Bottom of the lowest band, from local energies, in a face-centred cubic lattice with space group F4₁32

A particle in the infinite continuum has H = −∇² + V, where

V = −10 C₁ − 5 C₂
C₁ = cos 3x cos y cos z − sin 3x sin y sin z + cyclic
C₂ = cos 4x cos 2y − cos 4x cos 2z + cyclic

Lengths are in units of a/2π and energies of (2πħ/a)²/2m, for a cube of side a. Reciprocal vectors G = (h, j, l) have integer entries that are all even or all odd, and |G|² = h² + j² + l². Bound the least energy E₀, which is measured from V's mean. “+ cyclic” adds the two images, under x → y → z → x, of all the terms before it in its sum.

Bounds are rounded outwards (lower ones down, upper ones up). Percentages come from the printed numbers.

Term by term V ≥ −(10×6 + 5×6) = −90, and subdividing the cell proves V ≥ v = −30.1. To improve on E₀ ≥ −30.1, write H = (∇ + ∇S)†·(∇ + ∇S) + ε, with S real and periodic. Here ε = V + ∇²S − |∇S|² is the local energy of exp(−S). The first term is nonnegative and annihilates exp(−S), so min ε ≤ E₀ ≤ max ε (Barta).

Build S from C₁ and C₂. Each symmetrized wave C below has −∇²C = tC, so its coefficient in ∇Cᵢ·∇Cⱼ is that in CᵢCⱼ times (tᵢ + tⱼ − t)/2.

wave | t | size at most
C₁ | 11 | 6
C₂ | 20 | 6
C₃ = cos(2x + 2y) + cos(2x − 2y) + cyclic | 8 | 6
C₄ = sin 2x sin 2y sin 2z | 12 | 1
C₅ = cos 4x + cos 4y + cos 4z | 16 | 3
C₆ = cos 4x cos 2y cos 2z + cyclic | 24 | 3
C₇ = cos(4x + 4y) + cos(4x − 4y) + cyclic | 32 | 6
C₈ = cos 5x cos 3y cos z − sin 5x sin y sin 3z + cyclic | 35 | 6
C₉ = sin 5x sin 3y sin z − cos 5x cos y cos 3z + cyclic | 35 | 6
C₁₀ = sin 4x sin 4y sin 2z + cyclic | 36 | 3
C₁₁ = cos 6x cos 2y + cos 6x cos 2z + cyclic | 40 | 6
C₁₂ = sin 6x sin 2y sin 2z + cyclic | 44 | 3
C₁₃ = cos 4x cos 4y cos 4z | 48 | 1
C₁₄ = cos 6x cos 4y cos 2z + cos 6x cos 2y cos 4z + cyclic | 56 | 6
C₁₅ = cos 7x cos 3y cos z + sin 7x sin y sin 3z + cyclic | 59 | 6
C₁₆ = sin 7x sin 3y sin z + cos 7x cos y cos 3z + cyclic | 59 | 6
C₁₇ = cos 8x + cos 8y + cos 8z | 64 | 3
C₁₈ = cos 8x cos 2y cos 2z + cyclic | 72 | 3
C₁₉ = cos(6x + 6y) + cos(6x − 6y) + cyclic | 72 | 6
C₂₀ = cos 8x cos 4y + cos 8x cos 4z + cyclic | 80 | 6

C₁² = 3/4 + (3/8) C₃ + (3/2) C₄ + C₆ + (1/4) C₇ − (1/2) C₁₀ + (1/4) C₁₁ − (1/4) C₁₂, so |∇C₁|² = 33/4 + (21/8) C₃ + (15/2) C₄ − C₆ − (5/4) C₇ + (7/2) C₁₀ − (9/4) C₁₁ + (11/4) C₁₂
C₁C₂ = −(1/2) C₈ − (1/2) C₉ + (1/4) C₁₅ − (1/4) C₁₆, so ∇C₁·∇C₂ = C₈ + C₉ − (7/2) C₁₅ + (7/2) C₁₆
C₂² = 3/2 − (3/4) C₃ + (1/2) C₅ + 2 C₆ − (1/2) C₇ − (1/2) C₁₁ − 3 C₁₃ + C₁₄ + (1/2) C₁₇ − C₁₈ − (1/4) C₁₉ + (1/4) C₂₀, so |∇C₂|² = 30 − 12 C₃ + 6 C₅ + 16 C₆ − 2 C₇ + 12 C₁₃ − 8 C₁₄ − 6 C₁₇ + 16 C₁₈ + 4 C₁₉ − 5 C₂₀

For S = s₁C₁ + s₂C₂, ε has mean −8.25 s₁² − 30 s₂², and its terms include C₁ times −10 − 11 s₁ and C₂ times −5 − 20 s₂.

The coefficients −10/11 and −0.25 would make ∇²S cancel V. Tuned for a term-by-term estimate, S = −0.37 C₁ − 0.17 C₂ gives
ε = −1.996425 − 5.93 C₁ − 1.6 C₂ − 0.0125625 C₃ − 1.02675 C₄ − 0.1734 C₅ − 0.3255 C₆ + 0.228925 C₇ − 0.1258 C₈ − 0.1258 C₉ − 0.47915 C₁₀ + 0.308025 C₁₁ − 0.376475 C₁₂ − 0.3468 C₁₃ + 0.2312 C₁₄ + 0.4403 C₁₅ − 0.4403 C₁₆ + 0.1734 C₁₇ − 0.4624 C₁₈ − 0.1156 C₁₉ + 0.1445 C₂₀.
The waves add up to at most 65.57 in size, so E₀ ≥ −67.6, which is no better than v.

Tuned for the true minimum, S = −0.51 C₁ − 0.12 C₂ gives
ε = −2.577825 − 4.39 C₁ − 2.6 C₂ − 0.5099625 C₃ − 1.95075 C₄ − 0.0864 C₅ + 0.0297 C₆ + 0.353925 C₇ − 0.1224 C₈ − 0.1224 C₉ − 0.91035 C₁₀ + 0.585225 C₁₁ − 0.715275 C₁₂ − 0.1728 C₁₃ + 0.1152 C₁₄ + 0.4284 C₁₅ − 0.4284 C₁₆ + 0.0864 C₁₇ − 0.2304 C₁₈ − 0.0576 C₁₉ + 0.072 C₂₀.
Subdivision proves −14.4 ≤ ε ≤ 14 everywhere.

Since min ε is concave in S, it can be maximized numerically, and then proved by subdivision. The listed waves join S in order of their terms' sizes in the last ε above. The shortfall is measured from the upper end of −10.135 ≤ E₀ ≤ −10.134, which Ritz's method and a Schur complement give in 542 fully symmetric functions (the ground state is positive, so it has that symmetry).

waves in S | rounded coefficients of C₁, C₂ | E₀ ≥ | relative shortfall | time
C₁ and C₂ | −0.50, −0.12 | −14.4 | 42% | 1.3 s
+ C₃, C₁₁ | −0.46, −0.16 | −12.3 | 21% | 0.8 s
+ C₁₀, C₁₅, C₁₆ | −0.54, −0.18 | −11.8 | 16% | 1.2 s
+ C₄, C₇, C₈, C₉, C₁₂ | −0.66, −0.16 | −10.99 | 8.4% | 1.2 s

The dual of the first row minimizes the energy over densities subject only to the uncertainty relation ⟨−∇²⟩ ≥ (121/4) ⟨C₁⟩²/⟨33/4 + (21/8) C₃ + (15/2) C₄ − C₆ − (5/4) C₇ + (7/2) C₁₀ − (9/4) C₁₁ + (11/4) C₁₂⟩ and those for other mixtures of C₁ and C₂. These means are uncertified:

mean of | relaxed density | ground state
C₁ | 2.0 | 1.9
C₂ | 0 | 0.007
−∇² | 5.5 | 8.5

Second-order perturbation theory gives −10²×(3/4)/11 − 5²×(3/2)/20 ≈ −8.693, which is provably too high, by about 14% of |E₀|.